A Delsarte–Yudin test of the axes through a Reed–Solomon code of length 5 and dimension 3 over GF(4) as a ground state of exp(−2r²) on ℝP¹⁴

N = 64 undirected axes in ℝ¹⁵ act as classical particles. Two at an angle θ have the distance r = sin θ. The energy E sums exp(−2r²) over all 2016 pairs, and E₀ is its minimum. The candidate is the axes through the values of all polynomials of degree below 3 over GF(4) at 4 fixed points, followed by the coefficient of degree 2, with each symbol replaced by a vertex of a regular tetrahedron centred at 0 and the whole vector normalized.

Bounds are rounded outwards (lower ones down, upper ones up). Unlike other decimals, differences from a bound (also as percentages) use its printed value.

Words that differ in w places have the inner product 1 − (4/15)w. Any 3 symbols determine a word, so inclusion–exclusion counts its partners as 30 at w = 3, 15 at w = 4, 18 at w = 5. For axes these inner products are squared.

With t = cos²θ, a pair has f(t) = exp(2t − 2). The zonal polynomials of ℝP¹⁴ are P₁ = (15t − 1)/14, P₂ = (323t² − 102t + 3)/224, P₃ = (3059t³ − 1995t² + 285t − 5)/1344, P₄ = (3105t⁴ − 3220t³ + 966t² − 84t + 1)/768, P₅ = (310155t⁵ − 450225t⁴ + 217350t³ − 40250t² + 2415t − 21)/39424, … Decimals are calculated from unrounded values, and then rounded.
t | partners n | f | P₁ | P₂ | P₃ | P₄ | P₅
1/225 | 15 | 0.13654363 | −1/15 | 577/50625 | −0.0028069 | 0.00084045 | −0.00028010
1/25 | 30 | 0.14660696 | −1/35 | −11/4375 | 277/109375 | −103/78125 | 0.00060850
1/9 | 18 | 0.16901332 | 1/21 | −11/567 | 71/15309 | −1/2187 | −569/1515591
So E/N = ½ Σ n f = 4.7443015. The candidate's structure factors S_k = 1 + Σ n P_k are S₁ = 0, S₂ = 17632/23625, S₃ = 1.1174, S₄ = 0.96482, S₅ = 1.0073, so it's a 1-design. Any configuration's S_k are sums of squares, and for h = Σ c_k P_k,
2E/N = 64c₀ − h(1) + Σ n (f − h) + Σ_(k≥1) c_k S_k.
A bound needs h ≤ f and c₁, c₂, … ≥ 0.

Interpolating f at its own 1/225, 1/225, 1/25, 1/25, 1/9, 1/9 gives Newton coefficients 0.13654363, 0.27308725, 0.27967717, 0.18867165, 0.097787747, 0.040055523, and h = 0.15723189 + 0.3560038 P₁ + 0.29770648 P₂ + 0.13435548 P₃ + 0.03658741 P₄ + 0.0050914831 P₅. It proves E₀/N ≥ 4.5379, and misses the candidate by (c₂S₂ + c₃S₃ + c₄S₄ + c₅S₅)/2 ≈ 0.206.

With S₁ = 0 the 63 partners have the mean t = 7/135, so Jensen's inequality suggests a tangent nearby. At t = 1/19, f = 0.1503579 and f′ = 0.3007158, so the tangent is h = 0.15457847 + 0.28066808 P₁. The slack f − h = (t − 1/19)² f⁽²⁾(ξ)/2 is nonnegative, like every derivative of f. Hence E₀/N ≥ (64c₀ − h(1))/2 ≈ (64 × 0.15457847 − 0.43524655)/2, and
4.7288 ≤ E₀/N ≤ 4.7444.

These bounds differ by 0.0156, which is 7.5% of the 0.209 saved over random positions. Of the slack, 32.9% comes from t = 1/225, 4.6% from t = 1/25 and 62.5% from t = 1/9. The candidate is not a ground state: numerical descent reaches a verified E/N ≤ 4.7340, which is below the candidate's E/N by 0.0103, or 66% of the gap. So 4.7288 ≤ E₀/N ≤ 4.7340.